Boundary terms in a cluster bound for the infinite-U Hubbard model on the triangular bilayer at n = 3/4

Spin-½ electrons move on an infinite two-dimensional lattice with sites A and B in each cell, and the operators c are projected so that no site is doubly occupied. Each cell's bonds, with the far end's cell offset in brackets, are of two types:
  α: A–A(1,0), B–B(1,0), A–A(0,1), B–B(0,1), A–A(1,1), B–B(1,1), with t = 1
  β (between the layers): A–B, with t = 0.7
Each site has seven bonds.

  H = −Σ_bonds t T_ij,

with T_ij = Σ_σ (c†_iσ c_jσ + h.c.) and n_i = n_i↑ + n_i↓. There are n = 3/4 electrons per site, or 3/2 per cell, and e is the ground-state energy per site.

Take the cluster A00 A01 B01 A02 A11 A12, with sites numbered 1 to 6 in that order. Sites are named by position, so B10 is site B of cell (1,0). Which equalities between the means of equivalent operators raise its lower bound on e most, once the weights of H's own terms are optimized?

Bounds are rounded outwards (lower ones down, upper ones up). Gaps and percentages come from the printed numbers.

Averaging a ground state over the lattice's symmetries keeps its energy and gives equivalent terms equal means. All sites are equivalent. So if a cluster operator h has the same total coefficient, for each type of term, as one cell of H − μ Σ n_i, then 2e − 1.5μ = ⟨h⟩, which is at least the lowest level λ of h over all sectors of particle number and Sᶻ. Each bound has its own best μ, and a cluster's means refer to a mixture of the lowest states of h with the right density. The cluster has the bonds α 12 15 24 25 26 46 56, β 23. Equal weights give
  h = −(6/7)(T_12 + T_15 + T_24 + T_25 + T_26 + T_46 + T_56) − 0.7 T_23 − μ[(1/3)(n_1 + n_2 + n_3 + n_4 + n_5 + n_6)],
and e ≥ −1.4423 at μ ≈ 3.54. The largest sector has 90 states. Some of the means that should agree are (uncertified)
  T_12 0.429, T_15 0.419, T_25 0.521, T_56 0.407;
  n_1 0.794, n_2 0.585, n_3 0.957, n_5 0.685.
The optimized weights, at μ = 3.25, round to
  h = −1.79(T_12 + T_24)/2 − 1.18(T_15 + T_46)/2 − 2.08(T_25 + T_26)/2 − 0.95 T_56 − 0.7 T_23 − 1.23(n_1 + n_4)/2 − 2.62 n_2 − 0.03 n_3 − 2.62(n_5 + n_6)/2.
With 0, 1, 2, … electrons the lowest levels are about 0.00, −4.46, −6.77, −7.34, −7.444, −7.443, −6.50. The proved minimum gives e ≥ [−7.4443 + 3.25 × 1.5]/2 ≥ −1.2847. A separate certificate, not shown, has less rounded coefficients, and its own minimum over all particle numbers gives −1.2844.

Upper bounds come from trial states. Uncorrelated sites, filled at random, have energy 0. A Fermi sea with one fixed spin direction on each site (a net spin of 0.38 per site) gives e ≤ −0.6813. Separate strips holding 5/7 of the bonds, in matrix-product states of bond dimension 120, give e ≤ −0.7097. A gap is the distance from a lower bound to −0.7097, relative to the energy 0.7097 gained over the uncorrelated sites.

If operators F and G are equivalent in the lattice, a multiple of F − G may be added to h, and the best one forces ⟨F⟩ = ⟨G⟩. Below, operators are averaged over the permutations generated by (1 4)(5 6). We write S_i for the spin at i and S_ij = ½ c†_i σ c_j + h.c. (σ being the Pauli matrices). For the five types of operator whose means disagree most, among simple ones on up to three orbitals, imposing just the most violated relation gives
  T_13 − T_35, with mean 0.288: e ≥ −1.2811;
  n_5 T_13 − n_1 T_35, with mean 0.262: e ≥ −1.2809;
  n_2 T_13 − n_2 T_35, with mean 0.228: e ≥ −1.2813;
  n_5 T_34 − n_1 T_36, with mean 0.190: e ≥ −1.2809;
  S_1·S_2 − S_1·S_5, with mean 0.182: e ≥ −1.2714.
Each step below makes such trials and keeps the best, reoptimizing all coefficients. An arrow is a translation, and ~ another symmetry.
step | F | G | their sites | ⟨F⟩, ⟨G⟩ before | both after | lower bound | its rise as a share of the starting gap
1 | S_1·S_2 | S_1·S_5 | A00 A01 ~ A00 A11 | −0.062, −0.244 | −0.126 | −1.2714 | 2.3%
2 | n_5 T_13 | n_1 T_35 | A11 A00 B01 ~ A00 B01 A11 | 0.131, −0.226 | −0.096 | −1.2607 | 1.9%
3 | S_1·S_25 | S_2·S_15 | A00 A01 A11 ~ A01 A00 A11 | −0.160, −0.220 | −0.181 | −1.2468 | 2.4%
4 | S_5·S_26 | S_2·S_56 | A11 A01 A12 ~ A01 A11 A12 | −0.169, −0.200 | −0.175 | −1.2437 | 0.5%
5 | S_5·S_24 | S_5·S_46 | A11 A01 A02 ~ A11 A02 A12 | 0.042, 0.008 | 0.033 | −1.2392 | 0.8%
6 | n_5 S_2·S_4 | n_1 S_5·S_6 | A11 A01 A02 ~ A00 A11 A12 | −0.085, −0.128 | −0.101 | −1.2371 | 0.4%
7 | S_5·S_6 | S_1·S_2 | A11 A12 → A00 A01 | −0.102, −0.132 | −0.131 | −1.2292 | 1.4%
8 | T_13 | T_35 | A00 B01 ~ B01 A11 | −0.050, −0.071 | −0.072 | −1.2273 | 0.3%
9 | S_2·S_35 | S_2·S_13 | A01 B01 A11 ~ A01 A00 B01 | −0.086, −0.124 | −0.094 | −1.2253 | 0.3%
10 | S_5·S_13 | S_1·S_35 | A11 A00 B01 ~ A00 B01 A11 | 0.054, 0.002 | 0.023 | −1.2238 | 0.3%
11 | n_1 T_56 | n_1 T_26 | A00 A11 A12 ~ A00 A01 A12 | 0.326, 0.309 | 0.320 | −1.2225 | 0.2%
12 | n_3 T_25 | n_3 T_12 | B01 A01 A11 ~ B01 A00 A01 | 0.325, 0.308 | 0.312 | −1.2218 | 0.1%

At step 3 the largest mismatch, 0.133 between S_3·S_56 and S_3·S_15, would have gained 0.0001, against 0.0139 for the one kept.

Optimizing the weights of H's terms imposes 6 relations and gives −1.2844. Whole families add to that:
family | more relations | lower bound | share of that gap closed
+ S_k·S_ij | 15 | −1.2389 | 7.9%
+ n_k S_i·S_j | 15 | −1.2494 | 6.1%
+ S_i·S_j | 4 | −1.2672 | 3.0%
+ n_k T_ij | 15 | −1.2708 | 2.4%
+ T_ij | 1 | −1.2811 | 0.6%
+ n_i n_j | 4 | −1.2831 | 0.2%
+ n_k n_i n_j | 4 | −1.2831 | 0.2%
+ the families on up to two orbitals together | 9 | −1.2538 | 5.3%
+ the families on up to three orbitals together | 58 | −1.2119 | 13%
The single families' largest mismatches at the optimized weights are S_5·S_13 0.077 against S_1·S_35 −0.005; n_5 S_1·S_2 0.007 against n_2 S_1·S_5 −0.141; S_1·S_2 −0.062 against S_1·S_5 −0.244; n_5 T_13 0.057 against n_1 T_35 −0.205; T_13 0.074 against T_35 −0.214; n_1 n_3 0.547 against n_3 n_5 0.537; n_1 n_3 n_5 0.363 against n_3 n_5 n_6 0.349.
The last row took 2 s from a warm start, and the twelve chosen relations reach 86% of its gain over their starting point.

The gap 0.5022 of the best bound splits among the terms of H by the difference of their uncertified means:
term | coefficient per site | mean in the bound | in the best trial state | part of the gap
T_ij on α bonds | −3 | 0.3618 | 0.2155 | 0.439
T_ij on β bonds | −0.35 | 0.3614 | 0.1807 | 0.063

Result: −1.2119 ≤ e ≤ −0.7097, a gap of 71%. The lower bound comes from adding the families on up to three orbitals together, by a separate certificate that is not shown. The best mean-field energy found, −0.6813, is too high by 0.0284 to 0.5306.